Moment hierarchy for the transverse-field Ising ferromagnet on the doubled simple cubic lattice, J = (−1, −1), h = 5

Spins 1/2 with Pauli matrices X, Y, Z sit on the infinite doubled simple cubic lattice (two copies, or layers, joined site by site). Its 3D cell has two sites (A1, A2), and A1(1,0,0) is A1 shifted by (1,0,0) cells. Each cell's seven bonds form two symmetry classes:
class 1, J₁ = −1: A1–A1(1,0,0), A1–A1(0,1,0), A1–A1(0,0,1), A2–A2(1,0,0), A2–A2(0,1,0), A2–A2(0,0,1) (in a layer, making separate nets)
class 2, J₂ = −1: A1–A2 (rungs, making dimers)
H = Σ J ZᵢZⱼ − h Σ Xᵢ counts each bond once, with h = 5. Bound the ground-state energy per site, e.

Bounds and proved ranges are rounded outwards (lower ends down, upper ends up). Gaps and percentages come from the printed numbers.

Let z₁, z₂ be the means of ⟨ZZ⟩ over each class and x that of ⟨X⟩ over the sites. Then e = −3z₁ − 0.5 z₂ − 5x. Squares give a first bound. Products are symmetrized, so that anticommuting strings cancel, and a string outside H is bounded by ±1.
Call A1 site 0 and A1(1,0,0), A1(−1,0,0), A1(0,1,0), A1(0,−1,0), A1(0,0,1), A1(0,0,−1), A2 sites 1 to 7, with T₁ = Z₀Z₁+Z₀Z₂+Z₀Z₃+Z₀Z₄+Z₀Z₅+Z₀Z₆, T₂ = Z₀Z₇ and T₃ = X₀. For V = −1.2 + 0.1 T₁ + 0.1 T₂ + T₃,
  0 ≤ V² = 1.44 − 0.24 T₁ − 0.24 T₂ − 2.4 T₃ + 0.01 T₁² + 0.02 T₁T₂ + 0.2 T₁T₃ + 0.01 T₂² + 0.2 T₂T₃ + T₃².
On average T₁ = 6z₁, T₂ = z₂, T₃ = x, T₁² ≤ 36, T₁T₂ ≤ 6, T₁T₃ = 0, T₂² = 1, T₂T₃ = 0 and T₃² = 1, so −1.44 z₁ − 0.24 z₂ − 2.4 x ≥ −2.93.
Multiplying by 25/12 gives e ≥ −6.1042.

Any state bounds e from above. These repeat a unit along the given cell vectors, perhaps with commuting or disjoint gates on top, so that interval arithmetic can evaluate them on the infinite lattice.
optimized unit | repeated by | e ≤
two unentangled spins | (1,0,0) (0,1,0) (0,0,1) | −5.2857
two spins with 7 commuting gates exp(−iθSᶻSᶻ), one a bond, in local axes | (1,0,0) (0,1,0) (0,0,1) | −5.3243
one 16-site cluster | (2,0,0) (1,0,−2) (0,2,0) | −5.3074
one 16-site cluster joined by four 4-site gates | (2,0,0) (1,0,−2) (0,2,0) | −5.3196

The matrix ⟨P†Q⟩ over any list of operators is positive semidefinite in every state. A ground state averaged over symmetries keeps its energy, so entries can be equated under translations and 96 point operations, and many vanish or coincide by spin symmetries and time reversal. Optimizing over the remaining entries, or moments, is a semidefinite program, whose dual certificate is verified in interval arithmetic. The list is centred on A1, with 1 included, and reach is the sum of an operator's sites' distances from the centre, in bonds. For example, with A1, A1(1,0,0), A2, A1(−1,0,0) as sites 0 to 3, the matrix's real part includes
P \ Q | Z₀ | Z₁ | Z₂ | Z₃ | iY₀
Z₀ | 1 | z₁ | z₂ | z₁ | x
Z₁ | z₁ | 1 | ⟨Z₁Z₂⟩ | ⟨Z₁Z₃⟩ | 0
Z₂ | z₂ | ⟨Z₁Z₂⟩ | 1 | ⟨Z₁Z₂⟩ | 0
Z₃ | z₁ | ⟨Z₁Z₃⟩ | ⟨Z₁Z₂⟩ | 1 | 0
iY₀ | x | 0 | 0 | 0 | 1

rung | operators added (how many) | moments | e ≥ | relative gap to −5.3243 | uncertified z₁, z₂, x | seconds
1 | X, Y, Z to reach 1 (24); H's own bond strings to reach 1 (7) | 20 | −5.5026 | 3.3% | 0.46, 0.46, 0.78 | <0.1
2 | other Pauli strings on bonds to reach 1 (56) | 33 | −5.4661 | 2.7% | 0.43, 0.43, 0.79 | <0.1
3 | products of spins two steps apart to reach 2 (405) | 700 | −5.3513 | 0.51% | 0.44, 0.44, 0.76 | 2
4 | X, Y, Z to reach 2 (96); H's own bond strings to reach 3 (49); other Pauli strings on bonds to reach 3 (392) | 2124 | −5.3449 | 0.39% | 0.43, 0.43, 0.77 | 19

Starting from rung 3's −5.3513, each group of operators is either dropped or extended by one shell, and the extensions' gains were used to choose rung 4:
operators | e ≥ if dropped | next reach (how many) | moments | e ≥ if extended
X, Y, Z | −5.3555 | 2 (96) | 779 | −5.3505
H's own bond strings | −5.3517 | 3 (49) | 865 | −5.3506
other Pauli strings on bonds | −5.3586 | 3 (392) | 1749 | −5.3456
products of spins two steps apart | −5.4661 | not run | – | –
Dropping products of spins two steps apart costs most, 0.1148 or 425% of that rung's gap. Of the extensions that were run, that of other Pauli strings on bonds gains most, 0.0057 or 21% of that rung's gap.

Rung 4 raises the −6.1042 worked out above to −5.3449, with a separate certificate that isn't printed. So −5.3449 ≤ e ≤ −5.3243, which is 0.0386 to 0.0592 below the unentangled state's −5.2857. Quantum Monte Carlo on 1024 sites at temperature 1/10 gives an uncertified −5.3273 ± 0.0018. Minimizing and maximizing a mean under rung 3 and e ≤ −5.3243 bounds it too.
symmetry-averaged mean | rung 4, uncertified | best trial state | proved range
z₁ | 0.434 | 0.456 | 0.293 to 0.565
z₂ | 0.434 | 0.456 | 0.277 to 0.573
x | 0.765 | 0.746 | 0.669 to 0.859
ZZ on A1–A1(1,1,0) (2 steps) | 0.408 | not run | 0.253 to 0.551
ZZ on A1–A2(1,0,0) (2 steps) | 0.408 | not run | 0.251 to 0.552
ZZ on A1–A1(1,1,1) (3 steps) | 0.408 | not run | 0.240 to 0.557
ZZ on A1–A2(1,1,0) (3 steps) | 0.408 | not run | not run
ZZ on A1–A2(1,1,1) (4 steps) | 0.420 | not run | not run

At other values of h, rung 3 and a state with commuting gates, its repeating unit and angles chosen afresh for each row, give these bounds, beside the rung's uncertified means:
h | e ≥ | e ≤ | relative gap | z₁ | z₂ | x | ZZ on A1–A1(1,1,0)
2 | −3.7875 | −3.7866 | 0.024% | 0.92 | 0.92 | 0.29 | 0.92
3 | −4.1516 | −4.1477 | 0.094% | 0.81 | 0.81 | 0.44 | 0.81
4 | −4.6702 | −4.6585 | 0.25% | 0.65 | 0.65 | 0.60 | 0.64
6 | −6.1957 | −6.1532 | 0.69% | 0.20 | 0.20 | 0.91 | 0.16
7 | −7.1439 | −7.1221 | 0.31% | 0.11 | 0.11 | 0.97 | 0.05
9 | −9.1032 | −9.0958 | 0.081% | 0.06 | 0.06 | 0.99 | 0.02